Density-matrix bounds for H₃SiNO as O–N–Si bends, (8e, 8o)

The model geometry is Cs, with these bond lengths in Å: N–O 1.20; Si–N 1.88; Si–H1, Si–H3 1.49; Si–H2 1.49. Angles: O–N–Si 117°, H2–Si–N 113°, H1–Si–N 104°. Dihedrals: H1–Si–N–O 122°, H2–Si–N–O 0°. From there the angle O–N–Si is set to θ = 90°, 105°, 120°, 135°, 150°, 165° and 180°, the two arms turning rigidly. At each point H is the Coulomb Hamiltonian of 8 electrons in the 8 natural orbitals of a ¹A′ CASSCF/cc-pVDZ solution, with 12 inner orbitals (9 a′, 3 a″) kept full. This finite model is defined by its integrals in double precision, and its lower bounds say nothing about the continuum.

Orbitals at 120° (Cs labels; main atomic weights):
1 (a′): σ(N–O); N 2s 55%, O 2p 40%
2 (a′): σ(Si–H2); H2 1s 49%, Si 3p 31%
3 (a′): σ(N–O, Si–N); N 2p 52%, O 2p 20%
4 (a′): σ(Si–N); N 2p 74%, Si 3p 16%
5 (a′): σ*(Si–N, Si–H2); Si 3p 26%, Si 3s 24%, N 2p 17%, non-valence 11%
6 (a′): σ*(N–O); O 2p 28%, N 2p 27%, N 2s 15%
7 (a″): π*(N–O); N 2p 54%, O 2p 30%, non-valence 15%
8 (a′): σ*(Si–N, Si–H2); Si 3p 43%, H2 1s 24%, non-valence 12%

E(θ) is H's lowest singlet eigenvalue, in millihartree (mEh) from −419.888 hartree. The correlation energy will mean its depth below the restricted Hartree–Fock solution of H that is reached from Φ, the closed-shell determinant of these orbitals with most weight in that state. How do the lower bounds hold up along this path, and do MP2 or coupled cluster fall below them?

Energy bounds are rounded outwards (lower ones down, upper ones up), and MP2, CCSD and CCSD(T) energies towards E. The bounds' gaps, and the percentages that follow, come from the printed numbers.

⟨H⟩ is linear in the one- and two-electron density matrices (the moments), so its minimum under conditions that every state obeys is a lower bound, here certified in interval arithmetic. The minimizing moments are called the optimum. With annihilators a, occupations n = a†a and their total N, ⟨B†B⟩ ≥ 0 for any linear combination B of monomials aa (D), a†a† (Q) or a†a (G). For aaa (T1) or a†aa (T2), the three-electron terms cancel in ⟨B†B + BB†⟩ ≥ 0. The moments are spin-invariant, and obey the sum rules ⟨X(N − 8)⟩ = ⟨XS_z⟩ = 0 for X = 1 or a†a.

Full CI gives the trial state Ψ (¹A′), which is numerically exact, so the gaps below are the lower bounds' own slack.
θ | natural occupations | weight of Φ | correlation energy | E ≤
90° | 1.99 1.98 1.98 1.97 0.03 0.02 0.02 0.02 | 0.96 | 72.0 | −51.892
105° | 1.99 1.98 1.98 1.97 0.03 0.02 0.02 0.02 | 0.96 | 71.0 | −69.332
120° | 1.99 1.98 1.98 1.97 0.03 0.02 0.02 0.02 | 0.96 | 70.2 | −70.685
135° | 1.99 1.98 1.98 1.97 0.03 0.02 0.02 0.02 | 0.96 | 69.5 | −59.937
150° | 1.99 1.98 1.98 1.97 0.03 0.02 0.02 0.01 | 0.96 | 68.6 | −42.277
165° | 1.99 1.98 1.98 1.97 0.03 0.02 0.01 0.01 | 0.96 | 66.5 | −23.718
180° | 1.99 1.98 1.98 1.97 0.03 0.02 0.01 0.01 | 0.97 | 63.0 | −11.272

Lower bounds, with each gap as a share of the correlation energy:
θ | DQ | DQG | DQG+T1 | DQG+T1+T2
90° | −539 (677%) | −56.96 (7.0%) | −53.406 (2.1%) | −51.969 (0.11%)
105° | −510 (621%) | −75.09 (8.1%) | −71.113 (2.5%) | −69.412 (0.11%)
120° | −483 (587%) | −77.05 (9.1%) | −72.632 (2.8%) | −70.767 (0.12%)
135° | −449 (560%) | −66.79 (9.9%) | −62.02 (3.0%) | −60.019 (0.12%)
150° | −399 (520%) | −49.46 (10%) | −44.44 (3.2%) | −42.358 (0.12%)
165° | −321 (447%) | −30.69 (10%) | −25.79 (3.1%) | −23.795 (0.12%)
180° | −202.1 (303%) | −16.54 (8.4%) | −12.761 (2.4%) | −11.328 (0.089%)
mean seconds | 0.2 | 0.3 | 0.7 | 6.6

Next is the DQG optimum, uncertified. An eigenvalue is the least value of a condition's mean square over B with coefficients of norm 1 (– if above −10⁻⁵).
θ | DQG gap | largest difference from Ψ's occupations | T1 eigenvalue | T2 eigenvalue | gap closed by T1
90° | 5.068 | 0.0041 | −0.0043 | −0.0091 | 70%
105° | 5.758 | 0.0042 | −0.0047 | −0.010 | 69%
120° | 6.365 | 0.0042 | −0.0053 | −0.011 | 69%
135° | 6.853 | 0.0043 | −0.0059 | −0.012 | 70%
150° | 7.183 | 0.0046 | −0.0062 | −0.013 | 70%
165° | 6.972 | 0.0043 | −0.0057 | −0.012 | 70%
180° | 5.268 | 0.0034 | −0.0042 | −0.0094 | 72%

At 120°, Ψ has the leading weights |22220000⟩ 0.960, |22202000⟩ 0.0075, |20221001⟩ 0.0024 (digits are occupations of that point's natural orbitals, in order). The DQG optimum violates T1, for example on orbitals 2 [σ(Si–H2)], 5 [σ*(Si–N, Si–H2)], 6 [σ*(N–O)] and 8 [σ*(Si–N, Si–H2)]. Take B₁ = a₆↑a₅↑a₂↓ and B₂ = a₈↑a₅↑a₂↓ (braces are anticommutators).
rounded mean of | Ψ | DQG
{B₁†, B₁} = n₂↓n₅↑n₆↑ + (1−n₂↓)(1−n₅↑)(1−n₆↑) = 1 − n₂↓ − n₅↑ − n₆↑ + n₂↓n₅↑ + n₂↓n₆↑ + n₅↑n₆↑ | 0.0047 | 0.0037
{B₂†, B₂} = n₂↓n₅↑n₈↑ + (1−n₂↓)(1−n₅↑)(1−n₈↑) | 0.0013 | −0.0003
{B₁†, B₂} = [n₂↓n₅↑ − (1−n₂↓)(1−n₅↑)]a†₆↑a₈↑ = −(1 − n₂↓ − n₅↑)a†₆↑a₈↑ | 0.0022 | 0.0018
The last column's −0.0003 for B₂ is already impossible, and the cross term makes it worse. For B = B₁ − 2B₂, ⟨B†B + BB†⟩ = 0.0037 − 4×0.0003 − 4×0.0018 = −0.0047, against 0.0011 in Ψ. Alone, this 2×2 block gives E ≥ −76.99, closing 0.9% of the gap.

That optimum also violates T2, for example on orbitals 2 [σ(Si–H2)], 4 [σ(Si–N)] and 5, 8 [σ*(Si–N, Si–H2)]. Take B₁ = a†₅↓a₄↑a₂↑, B₂ = a†₄↓a₅↑a₂↑ and B₃ = a†₄↓a₈↑a₂↑.
rounded mean of | Ψ | DQG
{B₁†, B₁} = n₂↑n₄↑(1−n₅↓) + (1−n₂↑)(1−n₄↑)n₅↓ = n₅↓ + n₂↑n₄↑ − n₂↑n₅↓ − n₄↑n₅↓ | 0.9744 | 0.9785
{B₂†, B₂} = n₂↑(1−n₄↓)n₅↑ + (1−n₂↑)n₄↓(1−n₅↑) | 0.0135 | 0.0109
{B₃†, B₃} = n₂↑(1−n₄↓)n₈↑ + (1−n₂↑)n₄↓(1−n₈↑) | 0.0053 | 0.0024
{B₁†, B₂} = −[n₂↑ + (1−n₂↑)]a†₄↑a†₄↓a₅↓a₅↑ = −a†₄↑a†₄↓a₅↓a₅↑ | 0.0866 | 0.0938
{B₁†, B₃} = [n₂↑ + (1−n₂↑)]a†₄↑a†₄↓a₈↑a₅↓ = a†₄↑a†₄↓a₈↑a₅↓ | −0.0222 | −0.0143
{B₂†, B₃} = [n₂↑(1−n₄↓) − (1−n₂↑)n₄↓]a†₅↑a₈↑ = (n₂↑ − n₄↓)a†₅↑a₈↑ | −0.0061 | −0.0047
For B = B₁ − 9B₂ − 9B₃, the last column gives ⟨B†B + BB†⟩ = 0.9785 + 81×0.0109 + 81×0.0024 − 18×0.0938 + 18×0.0143 − 162×0.0047 = −0.1366, against 0.3498 in Ψ. Alone, this 3×3 block gives E ≥ −77.02, closing 0.5% of the gap.

At 150°, where the DQG gap is largest in mEh, Ψ has the leading weights |22220000⟩ 0.961, |22202000⟩ 0.0090, |12120020⟩ 0.0024. The DQG optimum violates T1, for example on orbitals 1 [σ(N–O)], 3 [σ(N–O, Si–N)], 4 [mixed] and 7 [π*(N–O)]. Take B₁ = a₇↑a₄↑a₃↑ and B₂ = a₇↑a₄↑a₁↑.
rounded mean of | Ψ | DQG
{B₁†, B₁} = n₃↑n₄↑n₇↑ + (1−n₃↑)(1−n₄↑)(1−n₇↑) = 1 − n₃↑ − n₄↑ − n₇↑ + n₃↑n₄↑ + n₃↑n₇↑ + n₄↑n₇↑ | 0.0038 | 0.0023
{B₂†, B₂} = n₁↑n₄↑n₇↑ + (1−n₁↑)(1−n₄↑)(1−n₇↑) | 0.0030 | 0.0006
{B₁†, B₂} = [n₄↑n₇↑ − (1−n₄↑)(1−n₇↑)]a†₃↑a₁↑ = −(1 − n₄↑ − n₇↑)a†₃↑a₁↑ | −0.0032 | −0.0025
In the last column the cross term's size exceeds the Cauchy–Schwarz limit √(0.0023×0.0006) = 0.0012. For B = B₁ + B₂, ⟨B†B + BB†⟩ = 0.0023 + 0.0006 − 2×0.0025 = −0.0021, against 0.0004 in Ψ. Alone, this 2×2 block gives E ≥ −49.39, closing 1.0% of the gap.

That optimum also violates T2, for example on orbitals 1 [σ(N–O)], 3 [σ(N–O, Si–N)], 7 [π*(N–O)] and 8 [σ*(N–O, Si–N, Si–H)]. Take B₁ = a†₁↓a₈↑a₇↑, B₂ = a†₃↓a₈↑a₇↑ and B₃ = a†₇↓a₈↑a₃↑.
rounded mean of | Ψ | DQG
{B₁†, B₁} = (1−n₁↓)n₇↑n₈↑ + n₁↓(1−n₇↑)(1−n₈↑) = n₁↓ − n₁↓n₇↑ − n₁↓n₈↑ + n₇↑n₈↑ | 0.9831 | 0.9882
{B₂†, B₂} = (1−n₃↓)n₇↑n₈↑ + n₃↓(1−n₇↑)(1−n₈↑) | 0.9808 | 0.9879
{B₃†, B₃} = n₃↑(1−n₇↓)n₈↑ + (1−n₃↑)n₇↓(1−n₈↑) | 0.0074 | 0.0023
{B₁†, B₂} = −[n₇↑n₈↑ − (1−n₇↑)(1−n₈↑)]a†₃↓a₁↓ = (1 − n₇↑ − n₈↑)a†₃↓a₁↓ | 0.0024 | 0.0034
{B₁†, B₃} = [n₈↑ + (1−n₈↑)]a†₇↑a†₇↓a₃↑a₁↓ = a†₇↑a†₇↓a₃↑a₁↓ | 0.0353 | 0.0351
{B₂†, B₃} = −[n₈↑ + (1−n₈↑)]a†₇↑a†₇↓a₃↓a₃↑ = −a†₇↑a†₇↓a₃↓a₃↑ | 0.0367 | 0.0485
For B = B₁ + B₂ − 18B₃, the last column gives ⟨B†B + BB†⟩ = 0.9882 + 0.9879 + 324×0.0023 + 2×0.0034 − 36×0.0351 − 36×0.0485 = −0.2815, against 1.7743 in Ψ. Alone, this 3×3 block gains next to nothing.

At 180°, Ψ has the leading weights |22220000⟩ 0.967, |22202000⟩ 0.0061, |02220002⟩ 0.0036. The DQG optimum violates T1, for example on orbitals 1 [σ(N–O, Si–N)], 4 [nonbonding] and 8 [π*(N–O)]. For B = a₈↑a₄↓a₁↑, {B†, B} = n₁↑n₄↓n₈↑ + (1−n₁↑)(1−n₄↓)(1−n₈↑) = 1 − n₁↑ − n₄↓ − n₈↑ + n₁↑n₄↓ + n₁↑n₈↑ + n₄↓n₈↑ has the mean 0.0007 in Ψ, but −0.0015 in that optimum. Alone, this inequality gives E ≥ −16.50, closing 0.8% of the gap.

MP2, CCSD (iterated from the CISD amplitudes) and CCSD(T) are floating-point values for the same H, on the restricted Hartree–Fock solution that Φ relaxes to.
θ | HOMO–LUMO gap (hartree) | MP2 | CCSD | CCSD(T)
90° | 0.89 | −30.4 | −51.695 | −51.812
105° | 0.90 | −48.2 | −69.12 | −69.250
120° | 0.88 | −49.8 | −70.46 | −70.601
135° | 0.87 | −39.3 | −59.70 | −59.849
150° | 0.86 | −22.1 | −42.02 | −42.183
165° | 0.85 | −4.4 | −23.47 | −23.626
180° | 0.86 | 6.6 | −11.088 | −11.199
All the values shown lie above the upper bounds, and so above E.

One point's lower bound and another's upper bound enclose E(180°) − E(120°), which the trial energies put at 59.413.
conditions | at least | at most | width over that
DQG | −16.54 − (−70.685) = 54.145 | −11.272 − (−77.05) = 65.778 | 20%
DQG+T1 | −12.761 − (−70.685) = 57.924 | −11.272 − (−72.632) = 61.36 | 5.8%
DQG+T1+T2 | −11.328 − (−70.685) = 59.357 | −11.272 − (−70.767) = 59.495 | 0.23%
DQG+T1+T2 proves that 120° is the lowest of these points in this orbital space, whereas DQG+T1 cannot rule out 105°.